Stretching zero-point energy of singlet HGeI

Consider the 2 bonds of singlet HGeI, leaving out all other motion: 1 is Ge–I (2.576 Å, a = 1.27 Å⁻¹); 2 is Ge–H (1.601 Å, a = 1.43 Å⁻¹). With Δrᵢ a bond's extension and aᵢ its Morse parameter, let xᵢ = aᵢΔrᵢ ∈ ℝ, pᵢ = −i∂/∂xᵢ and yᵢ = 1 − exp(−xᵢ). Wilson's kinetic matrix and B3LYP/def2-TZVPP force constants, rounded and without couplings under 0.4%, give symmetric matrices g and f. In cm⁻¹, H = p·gp + y·fy, with

p·gp = 0.582p₁² + 34.7p₂² − 0.044p₁p₂,
y·fy = 22600y₁² + 25500y₂² + 320y₁y₂.

Bound its lowest eigenvalue E. All claims are about this model, not about experiment.

Bounds, including any figure marked "at least" or "at most", are rounded outwards (lower ones down, upper ones up); within lower bounds, ε and d·η/2 are rounded up, and the bonds' energies down, while the full N is shrunk slightly. The percentages below come from the printed numbers.

Uncoupled, each bond would be a Morse oscillator with energy √(gᵢᵢfᵢᵢ) − gᵢᵢ/4, in all 114.541901 + 931.989659 = 1046.531560. Since |2gᵢⱼpᵢpⱼ| ≤ ε(gᵢᵢpᵢ² + gⱼⱼpⱼ²) for ε = |gᵢⱼ|/√(gᵢᵢgⱼⱼ), and likewise for f, paying for the cross terms leaves the shares (0.995, 0.995) of the gᵢᵢ and (0.993, 0.993) of the fᵢᵢ. So E ≥ 113.85 + 926.38 = 1040.23, and with one quantum in bond 1 the next level is at least 1267.07.

Completing a square with any vector field F(x) gives p·gp ≥ div F − F·g⁻¹F. Take F = N(y − η) for a matrix N with diagonal d, so that div F = Σdᵢ(1 − yᵢ), and put η = f⁻¹d/2. What remains is a quadratic form, and

E ≥ tr N − d·η/2 whenever f − Nᵀg⁻¹N ⪰ 0.

For N = diag(114.4, 940.3) that matrix has the pivots 113, 2.87, and E ≥ 1054.7 − 8.80. The choice N = √(gf) makes the matrix vanish. Its trace is half the sum of the harmonic frequencies 229.4, 1881.3, which before their rounding is at least 1055.345229. It has d = (114.68, 940.66) and η = (0.00241, 0.0184), whose unrounded values give d·η/2 ≤ 8.805887. A rounded version that passes the test exactly is N = [114.68, −0.44; 4.79, 940.64], which gives 1046.514.

From above, take the product of exp(−bᵢ(1 − mᵢ)xᵢ + bᵢyᵢ), with b = (197.1, 27.11) and means ⟨y⟩ = m = (0.00241, 0.0184). Its energy is 518.92178 (kinetic) + 518.84566 (variances) + 8.77873 (m·fm). Ritz's method multiplies it by polynomials in y. Each distance below is to the best opposite bound, 1046.539350 or 1046.539351, relative to the anharmonic correction 8.805887.

method | bound | distance | time
N diagonal | ≥ 1045.90 | 7.3% | 20 ms
N full (4 entries) | ≥ 1046.539342 | 0.00010% | 3 ms
degree 0 (1 function) | ≤ 1046.5462 | 0.078% | 20 ms
degree 2 (6 functions) | ≤ 1046.53946 | 0.0012% | 10 ms
degree 4 (15 functions) | ≤ 1046.539351 | 1.1×10⁻⁵% | 30 ms
degree 6 (28 functions) | ≤ 1046.539351 | 1.1×10⁻⁵% | 10 ms

Temple's inequality, with the variance 1.091×10⁻⁵ at degree 6 and the next level's bound 1267.07, gives E ≥ 1046.539350. That beats the full N. So 1046.539350 ≤ E ≤ 1046.539351 for singlet HGeI, and the uncoupled value is too low by at least 0.0077.

Relative to the diagonal, bonds 1 and 2 are coupled by −0.005 in g and 0.007 in f, and their y's have correlation −0.004 in the Ritz state. Ignoring it costs at most 0.64 from below (N diagonal) and at most 0.0069 from above (a product).

For other masses, recalculate the full N, and the Ritz value at degree 6 with b and m adapted to the new g. A deuteron on bond 2 makes g₂₂ = 17.61 and 780.25659 ≤ E ≤ 780.25661.

Gaps and ratios use the printed bounds unless stated. Intermediate decimals and uncertified values are each rounded from full precision. The final lower bound is from Temple's inequality. The rounded N that is printed proves less.